Casimir bounds for a Heisenberg magnet on a graph of six sites and nine bonds

Site i has spin sᵢ and spin vector Sᵢ (ħ = 1). Enclose the lowest eigenvalue E₀ of
  (a) H = 3S₁·S₂ + 2S₁·S₃ + 3S₁·S₄ + 4S₂·S₃ + 3S₂·S₄ + 3S₃·S₄ + 2S₄·S₅ + 2S₄·S₆ + 4S₅·S₆, with all spins 1/2
  (b) H = 3S₁·S₂ + 2S₁·S₃ + 2S₁·S₄ + 2S₂·S₃ + 2S₂·S₄ + 2S₃·S₄ + 2S₄·S₅ + 3S₄·S₆ + 3S₅·S₆, with all spins 1
  (c) H = 2S₁·S₂ + 2S₁·S₃ + 3S₁·S₄ + 2S₂·S₃ + 3S₂·S₄ + 3S₃·S₄ + 3S₄·S₅ + 3S₄·S₆ + S₅·S₆, with all spins 1/2

Bounds are rounded outwards (lower ones down, upper ones up). Percentages come from the rounded numbers as printed.

(a) Giving each term its own lowest eigenvalue, E₀ ≥ −39/2. Larger blocks can do better, and the addition of angular momenta solves some of them.

If the spins of two groups of sites add up to p ≥ q, the scalar product of their spin vectors is at least −q(p + 1). Allowing stars (a site with some of its neighbours), write H as the sum of the left sides in
  S₂·S₃ ≥ −(1/2)·(3/2) = −3/4
  4S₅·S₆ ≥ −4·(1/2)·(3/2) = −3
  S₁·(S₂ + S₃ + S₄) ≥ −(1/2)·(5/2) = −5/4
  S₂·(S₁ + S₃) ≥ −(1/2)·2 = −1
  S₂·(S₁ + S₃ + S₄) ≥ −5/4
  S₃·(S₁ + S₂ + S₄) ≥ −5/4
  2S₄·(S₁ + S₂ + S₃ + S₅ + S₆) ≥ −2·(1/2)·(7/2) = −7/2
The shared terms add up: 1 + 1 + 1 + 1 = 4 for S₂·S₃; 1 + 1 + 1 = 3 for S₁·S₂; 1 + 1 = 2 for S₁·S₃; 1 + 2 = 3 for S₁·S₄, S₂·S₄, S₃·S₄. So E₀ ≥ −12.

Over all pairs of a group with total spin S, Σ Sᵢ·Sⱼ = [S(S+1) − Σ sᵢ(sᵢ+1)]/2. Allowing fully connected groups, write H as the sum of the left sides in
  S₂·S₃ ≥ −3/4
  2S₅·S₆ ≥ −2·(1/2)·(3/2) = −3/2
  S₁·(S₂ + S₄) ≥ −1
  2[S₁·S₂ + S₁·S₃ + S₁·S₄ + S₂·S₃ + S₂·S₄ + S₃·S₄] ≥ 2(0 − 4·(3/4))/2 = −3
  S₂·S₃ + S₂·S₄ + S₃·S₄ ≥ (3/4 − 3·(3/4))/2 = −3/4
  2[S₄·S₅ + S₄·S₆ + S₅·S₆] ≥ 2(3/4 − 3·(3/4))/2 = −3/2
Here 1 + 2 + 1 = 4 for S₂·S₃; 2 + 2 = 4 for S₅·S₆; 1 + 2 = 3 for S₁·S₂, S₁·S₄; 2 + 1 = 3 for S₂·S₄, S₃·S₄. So E₀ ≥ −17/2 = −8.5. Allowing bipartite blocks (two groups with every bond between them) gains nothing.

For an upper bound, take −a + 3b, where a = (1,2)(3,4)(5,6), b = (1,4)(2,3)(5,6) are products of singlets (↑↓ − ↓↑)/√2. Between two of them, Sᵢ·Sⱼ is −3/4 or 3/4 times the overlap if their bonds link i to j in an odd or even number of steps, and otherwise 0. So
  ⟨a|H|a⟩ = (3/4)(−3 − 3 − 4) = −15/2
  ⟨a|b⟩ = −1/2, ⟨a|H|b⟩ = (−3/8)(−3 + 2 − 3 − 4 + 3 − 3 − 4) = 9/2
  ⟨b|H|b⟩ = (3/4)(−3 − 4 − 4) = −33/4
and ⟨H⟩ = [−15/2 − 6·(9/2) + 9·(−33/4)]/[1 − 6·(−1/2) + 9] = −435/52 ≤ −8.3653.

Hence −8.5 ≤ E₀ ≤ −8.3653, a gap of 1.6% of the trial energy's depth below the spectrum's mean (at 0). Numerically (uncertified) E₀ ≈ −8.3660, so the lower bound has over 99% of the slack.

(b) Term by term, E₀ ≥ −42.

Allowing stars, write H as the sum of the left sides in
  S₅·S₆ ≥ −1·2 = −2
  S₁·(S₂ + S₃) ≥ −1·3 = −3
  (1/2)S₁·(S₂ + S₃ + S₄) ≥ −(1/2)·1·4 = −2
  S₂·(S₁ + S₃) ≥ −3
  (1/2)S₂·(S₁ + S₃ + S₄) ≥ −2
  (1/2)S₃·(S₁ + S₂ + S₄) ≥ −2
  (3/2)S₄·(S₁ + S₂ + S₃ + S₅ + S₆) ≥ −(3/2)·1·6 = −9
  (1/2)S₅·(S₄ + S₆) ≥ −(1/2)·1·3 = −3/2
  (3/2)S₆·(S₄ + S₅) ≥ −(3/2)·1·3 = −9/2
Here 1 + 1/2 + 3/2 = 3 for S₅·S₆; 1 + 1/2 + 1 + 1/2 = 3 for S₁·S₂; 1 + 1/2 + 1/2 = 2 for S₁·S₃, S₂·S₃; 1/2 + 3/2 = 2 for S₁·S₄, S₂·S₄, S₃·S₄; 3/2 + 1/2 = 2 for S₄·S₅; 3/2 + 3/2 = 3 for S₄·S₆. So E₀ ≥ −29.

Allowing fully connected groups, write H as the sum of the left sides in
  S₁·S₂ ≥ −2
  S₆·(S₄ + S₅) ≥ −3
  2[S₁·S₂ + S₁·S₃ + S₁·S₄ + S₂·S₃ + S₂·S₄ + S₃·S₄] ≥ 2(0 − 4·2)/2 = −8
  2[S₄·S₅ + S₄·S₆ + S₅·S₆] ≥ 2(0 − 3·2)/2 = −6
Here 1 + 2 = 3 for S₁·S₂, S₄·S₆, S₅·S₆. So E₀ ≥ −19. Allowing bipartite blocks gains nothing.

For an upper bound, take the state with
  the singlets S₁·S₂ = S₃·S₄ = S₅·S₆ = −2
A bond between separate factors of the state gives ⟨Sᵢᶻ⟩⟨Sⱼᶻ⟩. This gives ⟨H⟩ = 3·(−2) + 2·(−2) + 3·(−2) = −16.

Hence −19 ≤ E₀ ≤ −16, a gap of 19% of the trial energy's depth below the spectrum's mean (at 0). Numerically E₀ ≈ −16.4588, so the lower bound has 85% of the slack.

(c) Term by term, E₀ ≥ −33/2.

Allowing stars, write H as the sum of the left sides in
  (1/2)S₁·(S₂ + S₃) ≥ −(1/2)·(1/2)·2 = −1/2
  (1/2)S₁·(S₂ + S₃ + S₄) ≥ −(1/2)·(1/2)·(5/2) = −5/8
  (1/2)S₂·(S₁ + S₃) ≥ −1/2
  (1/2)S₂·(S₁ + S₃ + S₄) ≥ −5/8
  (1/2)S₃·(S₁ + S₂) ≥ −1/2
  (1/2)S₃·(S₁ + S₂ + S₄) ≥ −5/8
  (5/2)S₄·(S₁ + S₂ + S₃ + S₅ + S₆) ≥ −(5/2)·(1/2)·(7/2) = −35/8
  (1/2)S₅·(S₄ + S₆) ≥ −1/2
  (1/2)S₆·(S₄ + S₅) ≥ −1/2
Here 1/2 + 1/2 + 1/2 + 1/2 = 2 for S₁·S₂, S₁·S₃, S₂·S₃; 1/2 + 5/2 = 3 for S₁·S₄, S₂·S₄, S₃·S₄; 5/2 + 1/2 = 3 for S₄·S₅, S₄·S₆; 1/2 + 1/2 = 1 for S₅·S₆. So E₀ ≥ −35/4 = −8.75.

Allowing fully connected groups, write H as the sum of the left sides in
  S₄·(S₅ + S₆) ≥ −1
  S₄·(S₁ + S₂ + S₃ + S₅ + S₆) ≥ −(1/2)·(7/2) = −7/4
  2[S₁·S₂ + S₁·S₃ + S₁·S₄ + S₂·S₃ + S₂·S₄ + S₃·S₄] ≥ 2(0 − 4·(3/4))/2 = −3
  S₄·S₅ + S₄·S₆ + S₅·S₆ ≥ (3/4 − 3·(3/4))/2 = −3/4
Here 1 + 1 + 1 = 3 for S₄·S₅, S₄·S₆; 1 + 2 = 3 for S₁·S₄, S₂·S₄, S₃·S₄. So E₀ ≥ −13/2 = −6.5. Allowing bipartite blocks gains nothing.

For an upper bound, take the state with
  S₁ + S₅ + S₆ (spin 3/2) and S₄ coupled to spin 1 up, with scalar product −5/4 and ⟨S₁ᶻ⟩ = ⟨S₅ᶻ⟩ = ⟨S₆ᶻ⟩ = 5/12, ⟨S₄ᶻ⟩ = −1/4
  the singlet S₂·S₃ = −3/4
In a group of sites at its largest spin p, Sᵢ acts as sᵢ/p times the group's spin, and an inner bond gives sᵢsⱼ. The moments follow from a rule: if spins p and q are coupled to total spin S with Sᶻ = S, the first has the mean z component [S(S+1) + p(p+1) − q(q+1)]/(2S + 2). This gives ⟨H⟩ = 3·(−5/12) + 2·(−3/4) + 3·(−5/12) + 3·(−5/12) + 1/4 = −5.

Hence −6.5 ≤ E₀ ≤ −5, a gap of 30% of the trial energy's depth below the spectrum's mean (at 0). Numerically E₀ ≈ −5.0000, so the lower bound has all of the slack.